Making a bootstrap see the offset charge of a Cooper-pair box with Josephson energy −6 cos φ

An island has H = 4(n − g)² + V in units of e²/2C, with V = −6 cos φ and offset charge g = 0.1. The phase has period 2π, and n = −i d/dφ counts Cooper pairs, with no cut-off. Bound the ground energy E₀.

Bounds, including those on ε and the shift, are rounded outwards (lower ones down, upper ones up). Gaps and percentages come from the printed numbers.

The charging energy is 4n² − 0.8n + 0.04. With u = exp(iφ), n − g has the same commutators as n, so squares alone can't prove more than the ground energy at g = 0. But charges are integers, which makes P = n(n − 1) nonnegative.

The bound that ignores the offset is min ε, where ε is the local energy of any exp F at g = 0. Take
  F = 0.7 cos φ
  ∂F = −0.7 sin φ
  ε = −0.98 − 3.2 cos φ + 0.98 cos 2φ
A sum of squares proves ε ≥ −3.27, so E₀ ≥ −3.27. With more harmonics,
  F = 0.95 cos φ − 0.05 cos 2φ
  ε = −1.825 − 1.82 cos φ + 1.005 cos 2φ − 0.38 cos 3φ + 0.02 cos 4φ
Now ε ≥ −3.01, so E₀ ≥ −3.01. On the charge states −1, 0, 1, 2,
  H = [4.84, −3, 0, 0; −3, 0.04, −3, 0; 0, −3, 3.24, −3; 0, 0, −3, 14.44],
and the vector (0.39, 1, 0.55, 0.1) gives E₀ ≤ −2.778.

Level L imposes ⟨O†O⟩ ≥ 0 on products of up to L of V's exponentials, or up to L − 1 and one charge, and ⟨O†PO⟩ ≥ 0 on products of up to L − 1. The duals are checked exactly. The gap is the distance to the best upper bound, relative to the shift E₀(g) − E₀(0) ≈ 0.00456.

L | free moments | lower bound without P | with P | gap | seconds
1 | 5 | −3.2441 | −3.2441 | 91 | 0.01
2 | 11 | −2.8795 | −2.8795 | 11 | 0.02
3 | 17 | −2.8438 | −2.8416 | 2.6 | 0.02
4 | 23 | −2.8364 | −2.8324 | 0.56 | 0.04
5 | 29 | −2.83476 | −2.83028 | 0.099 | 0.05
6 | 35 | −2.834450 | −2.829901 | 0.016 | 0.06
7 | 41 | −2.834401 | −2.829840 | 0.0024 | 0.2
8 | 47 | −2.8343932 | −2.8298308 | 3.5×10⁻⁴ | 0.2

A trial state with |n| ≤ 30 gives E₀ ≤ −2.8298292. At g = 0, the last bound without P and a similar trial state put E₀(0) in [−2.8343932, −2.8343918], so the shift lies in [0.004561, 0.004564].

kept at level 6 (selected cases) | lower bound | part of the full gain
no P | −2.834450 | 0%
only ⟨P⟩ ≥ 0 | −2.834450 | 0%
⟨O†PO⟩ with up to one exponential | −2.834450 | 0%
⟨O†PO⟩ with up to two exponentials | −2.832409 | 44.9%
⟨O†PO⟩ with up to three exponentials | −2.830394 | 89.2%
⟨O†PO⟩ with up to four exponentials | −2.829984 | 98.2%
everything | −2.829901 | 100%

The last optimum without P has ⟨n⟩ = g and ⟨n(n − 1)⟩ = 0.25, so ⟨P⟩ ≥ 0 by itself doesn't exclude it.

As the offset varies:

g | E₀, from level 6 and a trial state
0.2 | [−2.817790, −2.817769]
0.3 | [−2.8026313, −2.8026286]
0.4 | [−2.79018227, −2.79018188]
0.5 | [−2.78537981, −2.78537969]